Frustrating spins 1/2 and 1 on an 11-site fragment of the body-centred cubic lattice

Sites 1, 3, 4, 8 have spin s = 1; sites 2, 5, 6, 7, 9, 10, 11 have spin s = 1/2. H = Σ J Sᵢ·Sⱼ over 16 bonds:
J = 2 on 1–3, 2–5, 4–8, 5–9, 6–9, 7–9, 9–10, 9–11
J = −1 on 3–5, 5–8
J = x on 1–2, 2–4, 3–6, 3–7, 8–10, 8–11
As x rises from 0, bound the first point x* at which the ground state's total spin changes.

Bounds are rounded outwards (lower ones down, upper ones up), and the intercepts and slopes of the states' lines are rounded up.

Write H = A + xB. For x ≤ 0, Lieb–Mattis applies to the sublattices {1,2,4,9} and {3,5,6,7,8,10,11}, of spins 2×1 + 2×1/2 = 3 and 2×1 + 5×1/2 = 9/2, so S = 3/2. Let E be the lowest energy with S = 3/2, and F that of the other 7 sectors. Certified diagonalization (0.2 s) gives, at x = 0:
S | multiplets | energy ≥ | slope ⟨B⟩ ≤
1/2 | 352 | −11.919 | 0.535
3/2 | 526 | −12.896 | 0.673
5/2 | 480 | −11.524 | 1.045
7/2 | 311 | −9.678 | 1.503
9/2 | 146 | −7.636 | 1.620
The 3 sectors left out have energy ≥ −3.848.

Split B into solvable pieces, with S(…) summing spins:
  S₂·S(1,4) ≥ −(1/2)×(2 + 1) = −1.5
  S₃·S(6,7) ≥ −1×(1 + 1) = −2; likewise S₈·S(10,11)
So B ≥ −1.5 − 2×2 = −5.5. By Weyl, F ≥ −11.919 − 5.5x while E's state at x = 0 gives E ≤ −12.895 + 0.673x, so x* ≥ 0.976/6.173 ≥ 0.158.

E and F are concave, so they lie above their chords and below their states' lines ⟨A⟩ + x⟨B⟩. The spin holds while one of E's lines is under F's chords, and has changed once one of F's lines is under E's chords.
x = 2: E ≥ −17.752 with line −9.343 − 4.204x, and F ≥ −17.274 (S = 1/2) with line −8.648 − 4.312x.
  −12.895 + 0.673x minus F's chord is −0.976 at 0 and 5.725 at 2, so x* ≥ 2×0.976/6.701 ≥ 0.29.
x = 1: E ≥ −14.039 with line −11.148 − 2.89x, and F ≥ −13.186 (S = 1/2) with line −9.406 − 3.779x.
  [0, 1] is safe: at worst, where two of E's lines meet at 1.747/3.563, −12.565 < −12.541.
  [1, 2] is safe: at worst, where two of E's lines meet at 1.805/1.314, −15.117 < −14.714.

So S = 3/2 for every x up to 2, and x* is larger, if it exists. Classical spins start to cant near 0.134. Further diagonalization finds a ground state with S = 3/2 at x = 3, 5 and 10.